Borromean windows of ABCD and its parts, in barrier-ringed wells

Particles move in the three-dimensional continuum at zero total momentum, with H = Σkᵢpᵢ² + gΣxᵢⱼ v(rᵢⱼ), p = −i∇ and v(r) = −exp(−r²) + 0.05 exp(−(r/4)²). Here k = ħ²/2m is 1 for A, 1 for B, 1/3 for C and 1 for D, and x is 1 for AB, 0.67 for AC, 0.7 for AD, 0.53 for BC, 1 for BD and 0 for CD. For ABC, ABD, ACD, BCD and ABCD, numbered as written, bound the critical g above which H has negative spectrum. Which can be bound while none of their parts is?

Bounds are rounded outwards (lower ones down, upper ones up), which can only narrow a proved window. The table's ratios come from the printed bounds, and are also rounded outwards.

Counting nodes at zero energy shows that p² + gv first binds at g₀ ∈ [3.8762, 3.8763]. So a pair binds at g₀(kᵢ + kⱼ)/x, which is in [7.752, 7.753] for AB, [7.713, 7.715] for AC, [11.074, 11.076] for AD, [9.751, 9.752] for BC and [7.752, 7.753] for BD.
If the kinetic energy T is at least Σaᵢⱼpᵢⱼ², with each pᵢⱼ conjugate to rᵢⱼ, then H ≥ 0 for g ≤ g₀ min(a/x). The naive shares (kᵢ + kⱼ)/(number of bodies − 1) drop each pair's overall motion, and Hall and Post's (kᵢ + kⱼ)(mᵢ + mⱼ)/Σm do not. Better still, take a simplex with squared edges Dᵢⱼ, put (Dⱼₗ − Dᵢₗ)/2Dᵢⱼ of each spectator's pₗ into pᵢⱼ, match T whenever pᵢ = −pⱼ and the rest vanish, and tune D until a is nearly proportional to x. Shares and their equations are exact rationals, used unrounded, and decimals of a/x are rounded down. In the other direction, a trial state has negative energy above g = ⟨T⟩/⟨−Σxv⟩.

ABC. For AB, AC and BC, the naive a/x = (1, 0.9950, 1.257) gives 3.856, and Hall and Post's (4/5, 1.592, 2.012) gives only 3.100. Edges D₁₂ = 42, D₁₃ = 33 and D₂₃ = 37 give p₁₂ = (p₁ − p₂)/2 + (1/21)p₃, p₁₃ = (p₁ − p₃)/2 − (5/66)p₂ and p₂₃ = (p₂ − p₃)/2 − (9/74)p₁. Matching needs
a₁₂ + 0.3315 a₁₃ + 0.3864 a₂₃ ≈ 2
0.2046 a₁₂ + a₁₃ + 0.1432 a₂₃ ≈ 1.333
0.2999 a₁₂ + 0.1800 a₁₃ + a₂₃ ≈ 1.333
so T ≈ 1.401 p₁₂² + 0.9401 p₁₃² + 0.7440 p₂₃². Now a/x ≥ (1.400, 1.403, 1.403), and nothing binds up to 5.426.

ABD. For AB, AD and BD, the naive a/x = (1, 10/7, 1) gives 3.876, and Hall and Post's (4/3, 40/21, 4/3) gives 5.168. Edges D₁₂ = 21, D₁₃ = 24 and D₂₃ = 21 give p₁₂ = (p₁ − p₂)/2 − (1/14)p₃, p₁₃ = (p₁ − p₃)/2 and p₂₃ = (p₂ − p₃)/2 + (1/14)p₁. Matching needs
a₁₂ + (1/4) a₁₃ + (9/49) a₂₃ = 2
(16/49) a₁₂ + a₁₃ + (16/49) a₂₃ = 2
(9/49) a₁₂ + (1/4) a₁₃ + a₂₃ = 2
so T = (147/100) p₁₂² + (26/25) p₁₃² + (147/100) p₂₃². Now a/x ≥ (1.470, 52/35, 1.470), and nothing binds up to 5.698.

ACD. For AC and AD, the naive a/x = (0.9950, 10/7) gives 3.856, and Hall and Post's (1.592, 8/7) gives 4.429. Edges D₁₂ = 31, D₁₃ = 286 and D₂₃ = 275 give p₁₂ = (p₁ − p₂)/2 − (11/62)p₃, p₁₃ = (p₁ − p₃)/2 + (61/143)p₂ and p₂₃ = (p₂ − p₃)/2 + (51/110)p₁. Matching needs
a₁₂ + 0.0054 a₁₃ + 0.0013 a₂₃ ≈ 1.333
0.4589 a₁₂ + a₁₃ + 0.9286 a₂₃ ≈ 2
0.1041 a₁₂ + 0.8585 a₁₃ + a₂₃ ≈ 1.333
so T ≈ 1.326 p₁₂² + 1.389 p₁₃² + 0.003196 p₂₃². Now a/x ≥ (1.978, 1.983), and nothing binds up to 7.667.

BCD. For BC and BD, the naive a/x = (1.257, 1) gives 3.876, and Hall and Post's (2.012, 4/5) gives only 3.100. Edges D₁₂ = 24, D₁₃ = 14 and D₂₃ = 27 give p₁₂ = (p₁ − p₂)/2 + (13/48)p₃, p₁₃ = (p₁ − p₃)/2 + (3/28)p₂ and p₂₃ = (p₂ − p₃)/2 − (5/27)p₁. Matching needs
a₁₂ + 0.1543 a₁₃ + 0.4695 a₂₃ ≈ 1.333
0.0525 a₁₂ + a₁₃ + 0.0991 a₂₃ ≈ 2
0.5942 a₁₂ + 0.3686 a₁₃ + a₂₃ ≈ 1.333
so T ≈ 1.032 p₁₂² + 1.946 p₁₃² + 0.003249 p₂₃². Now a/x ≥ (1.946, 1.945), and nothing binds up to 7.539.

ABCD. For AB, AC, AD, BC and BD, the naive a/x = (2/3, 0.6633, 20/21, 0.8385, 2/3) gives 2.571, and Hall and Post's (2/3, 1.326, 20/21, 1.677, 2/3) gives 2.584. Edges D₁₂ = 77, D₁₃ = 67, D₁₄ = 107, D₂₃ = 71, D₂₄ = 101 and D₃₄ = 104 give p₁₂ = (p₁ − p₂)/2 + (2/77)p₃ − (3/77)p₄, p₁₃ = (p₁ − p₃)/2 − (3/67)p₂ − (3/134)p₄, p₁₄ = (p₁ − p₄)/2 + (12/107)p₂ + (37/214)p₃, p₂₃ = (p₂ − p₃)/2 − (5/71)p₁ + (3/142)p₄, p₂₄ = (p₂ − p₄)/2 + (15/101)p₁ + (33/202)p₃ and p₃₄ = (p₃ − p₄)/2 + (5/26)p₁ + (15/104)p₂. Matching needs
a₁₂ + 0.2968 a₁₃ + 0.1504 a₁₄ + 0.3254 a₂₃ + 0.1235 a₂₄ + 0.0023 a₃₄ ≈ 2
0.2247 a₁₂ + a₁₃ + 0.1070 a₁₄ + 0.1845 a₂₃ + 0.00022 a₂₄ + 0.0947 a₃₄ ≈ 1.333
0.2905 a₁₂ + 0.2729 a₁₃ + a₁₄ + 0.0084 a₂₃ + 0.4206 a₂₄ + 0.4793 a₃₄ ≈ 2
0.2766 a₁₂ + 0.2072 a₁₃ + 0.0037 a₁₄ + a₂₃ + 0.1133 a₂₄ + 0.1266 a₃₄ ≈ 1.333
0.2126 a₁₂ + 0.00050 a₁₃ + 0.3747 a₁₄ + 0.2293 a₂₃ + a₂₄ + 0.4150 a₃₄ ≈ 2
0.0042 a₁₂ + 0.2281 a₁₃ + 0.4528 a₁₄ + 0.2716 a₂₃ + 0.4401 a₂₄ + a₃₄ ≈ 1.333
so T ≈ 1.249 p₁₂² + 0.8345 p₁₃² + 0.8733 p₁₄² + 0.6687 p₂₃² + 1.249 p₂₄² + 0.01113 p₃₄². Now a/x ≥ (1.249, 1.245, 1.247, 1.261, 1.248), and nothing binds up to 4.825.

Sums of correlated Gaussians (their number and time in brackets) give upper bounds. A cluster also has negative spectrum once any part of it does, which gives the better upper bound 7.715 for ACD (from AC) and 7.753 for BCD (from BD). The last column is the critical g relative to the g at which one of the cluster's pairs first binds, so it is at most 1.
cluster | critical g ≥ | ≤, small basis | ≤, large basis | ratio
ABC | 5.426 | 5.992 (8, 0.09 s) | 5.979 (32, 0.6 s) | [0.703, 0.776]
ABD | 5.698 | 6.287 (8, 0.1 s) | 6.270 (32, 0.7 s) | [0.734, 0.809]
ACD | 7.667 | 7.767 (8, 0.06 s) | 7.717 (32, 0.5 s) | [0.993, 1.000]
BCD | 7.539 | 7.806 (8, 0.1 s) | 7.754 (32, 0.6 s) | [0.972, 1.000]
ABCD | 4.825 | 5.478 (10, 0.2 s) | 5.456 (48, 2.2 s) | [0.625, 0.708]
ABC is bound with no bound part for 5.979 < g ≤ 7.713. ABD is bound with no bound part for 6.270 < g ≤ 7.752. For ACD no window below the pair's 7.713 is proved. For BCD no window below the pair's 7.752 is proved. ABCD has negative spectrum before any pair does, but ABC is only excluded up to 5.426, so which of them binds first is undecided.